Beyond T2 with three-electron density matrices: selenophene (C₄H₄Se) with C3–H3 at 2.2 Å, (8e, 7o)

The model geometry is planar C2v, with these bond lengths in Å: C1–C2 1.42; C1–C4, C2–C3 1.36; C3–Se, C4–Se 1.85; C1–H1, C2–H2 1.08; C3–H3, C4–H4 1.08. Angles: C4–C1–C2 115°, H1–C1–C2 123°, H4–C4–C1 127°. From there C3–H3 is set to 2.2 Å, the pieces moving rigidly. H is the Coulomb Hamiltonian of 8 electrons in the 7 natural orbitals of a ¹A′ CASSCF/def2-SVP solution, with 27 inner orbitals (23 a′, 4 a″) kept full. This finite model is defined by its integrals in double precision, and its lower bounds say nothing about the continuum.

Orbitals (Cs labels; main atomic weights):
1 (a″): π(C–Se); Se 4p 87%
2 (a″): π(C–C); C1 2p 40%, C2 2p 33%
3 (a″): π(C2–C3, C1–C4); C3 2p 39%, C4 2p 31%
4 (a′): σ(C3–H3); H3 1s 49%, C3 2p 37%
5 (a′): σ*(C3–H3); H3 1s 50%, C3 2p 34%
6 (a″): π*(C–C, C–Se); C3 2p 36%, C4 2p 27%, C2 2p 17%
7 (a″): π*(C–C); C1 2p 39%, C2 2p 31%

The determinant Φ with occupations |2222000⟩ lies at −2552.9904 hartree. E is H's lowest singlet eigenvalue, in millihartree (mEh) from there, and −E will be called the correlation energy. How much of the gap that the two-electron conditions leave do the four three-electron conditions close, and which of them matter?

Energy bounds are rounded outwards (lower ones down, upper ones up). The gaps and percentages that follow come from the printed numbers, except the last sentence's shares, which are rounded to add up to 100%.

⟨H⟩ is linear in the one- and two-electron density matrices (the moments), so its minimum under conditions that every state obeys is a lower bound, here certified in interval arithmetic. The minimizing moments are called the optimum. With annihilators a, occupations n = a†a and their total N, ⟨B†B⟩ ≥ 0 for any linear combination B of monomials aa (D), a†a† (Q) or a†a (G). For aaa (T1) or a†aa (T2), the three-electron terms cancel in ⟨B†B + BB†⟩ ≥ 0. The moments are spin-invariant, and obey the sum rules ⟨X(N − 8)⟩ = ⟨XS_z⟩ = 0 for X = 1 or a†a.

Full CI (260 ¹A′ functions) gives a state Ψ with the leading weights |2222000⟩ 0.774, |2220200⟩ 0.135, |2112011⟩ 0.024, |2202020⟩ 0.024, |2211110⟩ 0.0092, |2022002⟩ 0.0070. Ψ proves E ≤ −134.7595 and is numerically exact, so a lower bound's gap to that is its own slack. With two-electron moments alone:
conditions | E ≥ | gap | gap over −E | seconds
DQG | −143.86 | 9.1005 | 6.8% | 0.2
DQG+T1 | −137.22 | 2.4605 | 1.8% | 0.3
DQG+T1+T2 | −135.087 | 0.3275 | 0.24% | 2.1

T1 and T2 each ask only that a sum of two squares be positive. With three-electron moments as further unknowns, each square can be held positive alone: ⟨B†B⟩ ≥ 0 for B of type aaa (D3) and a†a†a† (Q3), which add up to T1, and a†aa (E3) and a†a†a (F3), which add up to T2. The sum rules, now also with X = a†a†aa, tie the 56 electron triples to the 28 pairs. The unknowns grow from 365 to 3,903, and the new conditions are matrices of these sizes, by spatial symmetry.
operators | a′ | a″
D3, Q3, spin 1/2 | 52 | 60
D3, Q3, spin 3/2 | 20 | 15
E3, F3, spin 1/2 | 158 | 185
E3, F3, spin 3/2 | 72 | 75

Each line below adds some of them to DQG+T1+T2. An eigenvalue is the least value of a condition's mean square over B with coefficients of norm 1, and the last column has those below −10⁻⁵ of the conditions left out, at the optimum found. That optimum is uncertified. Its three-electron moments do not enter ⟨H⟩ and need not be unique, so one violated inequality can sometimes be mended at no cost, even where the whole condition cannot.
added | E ≥ | gap over −E | share of the DQG+T1+T2 gap closed | seconds | eigenvalues
D3 and Q3 | −135.082 | 0.24% | 1.5% | 49 | E3 −0.0045, F3 −0.0039
E3 | −134.8713 | 0.083% | 66% | 52 | Q3 −0.0010, F3 −0.0013
F3 | −134.7960 | 0.027% | 89% | 50 | D3 −0.00046, Q3 −0.00003, E3 −0.00054
E3 and F3 | −134.7753 | 0.012% | 95% | 56 | –
all four | −134.7739 | 0.011% | 96% | 60 | –

With D3 and Q3, the optimum violates E3, for example on orbitals 2 [π(C–C)], 3 [π(C2–C3, C1–C4)], 5 [σ*(C3–H3)], 6 [π*(C–C, C–Se)] and 7 [π*(C–C)]. Take B₁ = a†₇↓a₅↑a₂↑, B₂ = a†₆↓a₅↑a₃↑, B₃ = a†₃↓a₆↑a₅↑ and B₄ = a†₂↓a₇↑a₅↑.
rounded mean of | Ψ | optimum
B₁†B₁ = n₂↑n₅↑(1−n₇↓) = n₂↑n₅↑ − n₂↑n₅↑n₇↓ | 0.1464 | 0.1459
B₂†B₂ = n₃↑n₅↑(1−n₆↓) | 0.1382 | 0.1390
B₃†B₃ = (1−n₃↓)n₅↑n₆↑ | 0.0065 | 0.0064
B₄†B₄ = (1−n₂↓)n₅↑n₇↑ | 0.0030 | 0.0023
B₁†B₂ = −n₅↑a†₂↑a†₆↓a₇↓a₃↑ | 0.0046 | 0.0030
B₁†B₃ = n₅↑a†₂↑a†₃↓a₇↓a₆↑ | −0.0149 | −0.0147
B₁†B₄ = n₅↑a†₂↑a†₂↓a₇↓a₇↑ | −0.0143 | −0.0151
B₂†B₃ = n₅↑a†₃↑a†₃↓a₆↓a₆↑ | −0.0259 | −0.0274
B₂†B₄ = n₅↑a†₂↓a†₃↑a₇↑a₆↓ | −0.0147 | −0.0142
B₃†B₄ = −n₅↑a†₂↓a†₆↑a₇↑a₃↓ | 0.0040 | 0.0024
For B = B₁ + B₂ + 4B₃ + 4B₄, the last column gives ⟨B†B⟩ = 0.1459 + 0.1390 + 16×0.0064 + 16×0.0023 + 2×0.0030 − 8×0.0147 − 8×0.0151 − 8×0.0274 − 8×0.0142 + 32×0.0024 = −0.0643, against 0.0154 in Ψ. T2 lets this pass, because the optimum's ⟨BB†⟩ is about 23, which makes up for it. Imposing this 4×4 block alone gains next to nothing.

With E3, the optimum violates F3, for example on orbitals 1 [π(C–Se)], 2 [π(C–C)], 4 [σ(C3–H3)], 5 [σ*(C3–H3)] and 6 [π*(C–C, C–Se)]. Take B₁ = a†₅↑a†₅↓a₂↓, B₂ = a†₄↑a†₄↓a₂↓ and B₃ = a†₁↑a†₂↑a₆↑.
rounded mean of | Ψ | optimum
B₁†B₁ = n₂↓(1−n₅↑)(1−n₅↓) = n₂↓ − n₂↓n₅↑ − n₂↓n₅↓ + n₂↓n₅↑n₅↓ | 0.81622 | 0.81583
B₂†B₂ = n₂↓(1−n₄↑)(1−n₄↓) | 0.14295 | 0.14289
B₃†B₃ = (1−n₁↑)(1−n₂↑)n₆↑ | 0.00003 | 0.00005
B₁†B₂ = n₂↓a†₄↑a†₄↓a₅↓a₅↑ | −0.34142 | −0.34135
B₁†B₃ = a†₂↓a₅↓a₅↑a†₁↑a†₂↑a₆↑ = a†₁↑a†₂↑a†₂↓a₆↑a₅↓a₅↑ | 0.00018 | −0.00020
B₂†B₃ = a†₂↓a₄↓a₄↑a†₁↑a†₂↑a₆↑ = a†₁↑a†₂↑a†₂↓a₆↑a₄↓a₄↑ | −0.00008 | −0.00032
For B = 3B₁ + 7B₂ + 8B₃, the last column gives ⟨B†B⟩ = 9×0.81583 + 49×0.14289 + 64×0.00005 − 42×0.34135 − 48×0.00020 − 112×0.00032 = −0.03486, against 0.01249 in Ψ. T2 lets this pass, because the optimum's ⟨BB†⟩ is about 60, which makes up for it. Imposing this 3×3 block alone gains next to nothing.

The optima can be compared with Ψ. In this selection, n with no arrow counts both spins, and S is an orbital's spin.
rounded mean of | Ψ | all four | DQG+T1+T2 | DQG
n₁ | 1.995 | 1.995 | 1.995 | 1.988
n₂ | 1.942 | 1.942 | 1.942 | 1.933
n₃ | 1.890 | 1.889 | 1.888 | 1.871
n₄ | 1.693 | 1.693 | 1.693 | 1.693
n₅ | 0.307 | 0.307 | 0.307 | 0.322
n₆ | 0.111 | 0.111 | 0.113 | 0.125
n₇ | 0.062 | 0.062 | 0.062 | 0.067
a†₅↑a†₅↓a₄↓a₄↑ | −0.351 | −0.351 | −0.351 | −0.351
a†₆↑a†₆↓a₃↓a₃↑ | −0.164 | −0.164 | −0.164 | −0.164
a†₇↑a†₇↓a₂↓a₂↑ | −0.093 | −0.093 | −0.093 | −0.124
S₂·S₃ | −0.017 | −0.017 | −0.017 | −0.013
S₆·S₇ | −0.017 | −0.017 | −0.017 | −0.011

So −134.7739 ≤ E ≤ −134.7595. The three-electron conditions divide the gap by about 0.3275/0.0144 = 23, for 29 times the run time. What is left is the sum of the certificate's squares in Ψ. In the one found, before rounding, F3 holds 53%, E3 holds 41%, Q3 holds 5% and the others 1%.